Zero-point energy of NO₂⁻ with the exact kinetic energy

In NO₂⁻, let ρ₁ and ρ₂ be the vectors from the central N to the two O atoms, in units of 1.255 Å, and θ the angle between them. Put uᵢ = 1/|ρᵢ|, zᵢ = 1 − uᵢ and d = cos θ + 0.45. With the commonest isotopes and the centre of mass removed, in cm⁻¹,

H = −0.6692(∇₁² + ∇₂²) − (0.8743∇₁ + 0.8743∇₂)² + V₁ + V₂ + 0.6692(u₁² + u₂²)(58300d² − 1700d³) + W,
Vᵢ = 316000zᵢ² − 379000zᵢ³ + 10000000zᵢ⁶,
W = 170000z₁z₂ − 43000(z₁u₁d + z₂u₂d).

The potential was fitted to B3LYP/def2-TZVPPD gradients near equilibrium, except for the sixth powers, which were added to keep each Vᵢ above most of its quadratic term. The rounded numbers define H. Bound the lowest of its levels E₀ ≤ E₁ ≤ … with zero angular momentum and no exchange symmetry imposed. All claims are about this model, not about experiment.

Bounds, including any figure marked "at least", are rounded outwards (lower ones down, upper ones up), and the coefficients of inequalities in the safe direction. Gaps and percentages come from the printed bounds.

Three steps lead to a solvable operator below H. The term with the sum of gradients is the central N atom's kinetic energy, which is nonnegative and is dropped. By Sturm's theorem Vᵢ ≥ 255000zᵢ². And completing squares, 170000z₁z₂ ≥ −85000(z₁² + z₂²) and −43000zᵢuᵢd ≥ −40700zᵢ² − 17000·0.6692uᵢ²d².

At zero angular momentum ψ depends only on the lengths ρᵢ and on c = cos θ, and on ρ₁ρ₂ψ each −∇ᵢ² acts as −∂²/∂ρᵢ² + uᵢ²L², with L² = −∂_c(1 − c²)∂_c. What is left therefore separates, since both bonds see the same angular operator L² + 41300d² − 1700d³. Its lowest levels λ are at least 180.54 and 541.78, as found in Legendre polynomials with the potential among high degrees replaced by its minimum.

Each bond is then a Kratzer problem k(−∂²/∂ρ² + λu²) + Dz², with levels D(1 − g/n²) for g = D/k and n = v + ½ + √(g + λ + ¼), v = 0, 1, …. For N–O, k = 0.6692 and D = 255000 − 85000 − 40700 = 129300, so g ≈ 193216 and the lowest has n − √g ≈ 0.705599 and an energy of at least 414.11. Adding the two bonds' energies at the same λ, for quanta (v₁, v₂, angular), gives E₀ ≥ 828.22 from (0, 0, 0), E₁ ≥ 1308.26 from (0, 0, 1), E₂ ≥ 1411.72 from (0, 1, 0) and E₃ ≥ 1411.72 from (1, 0, 0) (200 ms).

That bound on E₀ is 872 under the best upper bound below, or 51% of E₀. In the best trial state below (uncertified), the central atom's kinetic energy accounts for 402 of it, the lowered stretching curves for 130 and the cross terms for 272; the other 68 is gained by relaxing the state.

Temple's inequality needs a bound on E₁ above E₀ ≈ 1699.8, and 1308.26 is below it. Call the separable operator H₀. The levels of H₀ + t(H − H₀) rise with t, so a lower bound at one t holds at all larger t, and for H. If at some t a level's Ritz value is under the known bound on the next, Lehmann's method bounds that level and all lower ones from below. Starting from the separable state (0, 0, 3), with 520 functions (31 s):

t | known | Ritz value of the level beneath, at this t | new bounds
0.08 | E₁₀ ≥ 2256.04 | 2197.6 | E₉ ≥ 2197.6, E₇ ≥ 2183.1
0.12 | E₇ ≥ 2183.1 | 2153.9 | E₆ ≥ 2153.8, E₅ ≥ 2143.9
0.18 | E₅ ≥ 2143.9 | 2111.5 | E₄ ≥ 2111.5
0.38 | E₄ ≥ 2111.5 | 2056.2 | E₃ ≥ 2056.1, E₂ ≥ 2026.7
0.54 | E₂ ≥ 2026.7 | 1993.4 | E₁ ≥ 1993.3

Now take ρ₁^470.2 exp(−469ρ₁) ρ₂^470.2 exp(−469ρ₂) (1 − cos θ)^96(1 + cos θ)^36 times a polynomial in ρ₁, ρ₂ and cos θ. All integrals are rational multiples of its norm (4.5 s). The Ritz energy ε is an upper bound, and with E₁ ≥ 1993.3 and the variance σ², Temple's lower bound is ε − σ²/(1993.3 − ε), provided that the denominator is positive.

degree | functions | ε | σ² | Temple's bound | gap/E₀
0 | 1 | 1810 | 241600 | 491 | 78%
2 | 10 | 1711 | 42080 | 1561 | 8.8%
4 | 35 | 1701 | 6294 | 1679 | 1.3%
6 | 84 | 1699.9 | 802.1 | 1697.1 | 0.16%
8 | 165 | 1699.79 | 91.39 | 1699.47 | 0.019%
10 | 286 | 1699.775 | 9.797 | 1699.741 | 0.0020%

So 1699.741 ≤ E₀ ≤ 1699.775 for NO₂⁻. The harmonic frequencies of this H are 1335.69, 1281.59 and 799.30, and half their sum, 1708.29, is too high by at least 8.5. The best state has ⟨zᵢ⟩ = 0.00374 and ⟨d⟩ = 0.0011, uncertified.

Gaps and ratios use the printed bounds unless stated. Intermediate decimals and uncertified values are each rounded from full precision, but the half sum and the gain from relaxing use the printed ones. The final lower bound is the row of degree 10.